Delsarte–Yudin and Cohn–Woo three-point bounds for 20 axes on ℝP⁶ with the Riesz repulsion 1/r⁵

N = 20 undirected axes in ℝ⁷ act as classical particles. Two at an angle θ have the distance r = sin θ. The energy E sums 1/r⁵ over all 190 pairs, and E₀ is its minimum.

Bounds are rounded outwards (lower ones down, upper ones up). The percentages that pairs and triples leave or close come from the printed bounds.

With t = cos²θ, a pair has f(t) = 1/(1 − t)^(5/2). The zonal polynomials of ℝP⁶ are P₁ = (7t − 1)/6, P₂ = (33t² − 18t + 1)/16, P₃ = (143t³ − 143t² + 33t − 1)/32, P₄ = (4199t⁴ − 6188t³ + 2730t² − 364t + 7)/384, … By the addition theorem, each structure factor S_k = 1 + (1/10) Σ_pairs P_k(t) is a sum of squares. For h = Σ c_k P_k,
E = 200 c₀ − 10 h(1) + Σ_pairs (f − h) + 10 Σ_(k≥1) c_k S_k,
so E₀ ≥ 200 c₀ − 10 h(1) if h ≤ f and c₁, c₂, … ≥ 0.

Where should h touch f? The uniform moments are ⟨t^j⟩ = 1/7, 1/21, … If S₁ to S_m vanished, a particle's 19 partners would have Σ t^j = 20⟨t^j⟩ − 1 = 13/7, −1/21, … up to j = m. Rule m, the Gauss or Radau quadrature for these sums, puts w partners at each root t of a polynomial. As f's derivatives are nonnegative, its Hermite interpolant there is an h ≤ f. Each has c_k ≥ 0, and proves E₀ ≥ 10 Σ w f. The last column is the rule's own 1 + Σ w P_(m+1)(t), which no real configuration can make negative. All entries are calculated from the unrounded t and w.
m | polynomial | t (w) | f(t) | lower bound | S_(m+1)
1 | 133t − 13 | 0.098 (19) | 1.293 | 245.71 | 0.47
At m = 2, the rule has a root outside (0, 1). Rule 1 has S₃ = 1.6, S₄ = 0.61, S₅ = 1.2, S₆ = 0.97, S₇ = 0.94, and nothing negative up to k = 12, so by duality those degrees add nothing.

The tangent at t = 0.1 is, to 4 decimals,
h = 1.3013 + 3.6149(t − 0.1)
= 0.9399 + 3.6149t
= 1.4563 + 3.0984 P₁.
Here f − h = (t − 0.1)² f⁽²⁾(ξ)/2 ≥ 0, h(1) = 4.5547 and E₀ ≥ 245.7.

Rule 1 needs equiangular axes with Σ_z (x·z)(z·y) = (20/7) x·y. Among the 18 triangles on a pair, positive minus negative products of cosines would number (6/7)/√t = 2.7416, so 10.3708 would be positive, which isn't an integer. About one particle, each of its partners would see others at azimuthal cosines 0.238 (×10.371), −0.455 (×7.629), so (from the unrounded values) their structure factors on S⁵ would start 0, 0, 0.68, 0.39, 1.74, 1.55.

For three distinct particles x, y, z let u = x·y, v = x·z, p = y·z − uv and q = (1 − u²)(1 − v²). The zonal polynomials of the azimuths about x become Q₀ = 1, Q₁ = p, Q₂ = (6p² − q)/5, Q₃ = (8p³ − 3pq)/5, Q₄ = (80p⁴ − 48p²q + 3q²)/35, Q₅ = (24p⁵ − 20p³q + 3pq²)/7, … Averaged over triples, for i, j of the parity of k, M_k[i, j] = 18⟨u^i v^j Q_k⟩ + ⟨u^(i+j) (1 − u²)^k⟩ is positive semidefinite, by the same addition theorem, and the Gram determinant requires q ≥ p². A semidefinite program adds this up to total degree D, and interval arithmetic verifies its bound (D = 20 lost precision and is left out).
D | moments | nearest shells t (w) with w > 0.06, uncertified | lower bound | seconds
8 | 14 | 0.1 (19) | no gain | 0.08
12 | 33 | 0.1 (19) | no gain | 0.1
16 | 63 | 0.1 (19) | no gain | 0.4

The best of 1000 numerical descents has, numerically, the same distances around every particle. Its pairs lie at t = 0.083 (×120), 0.104 (×40), 0.151 (×30), where f = 1.242, 1.317, 1.507 (at the unrounded t). Its verified energy gives 245.71 ≤ E₀ ≤ 246.93. Pairs alone leave 0.49% of the upper bound. Triples close 0% of that at D = 8, 0% at D = 12 and 0% at D = 16, leaving 0.49%.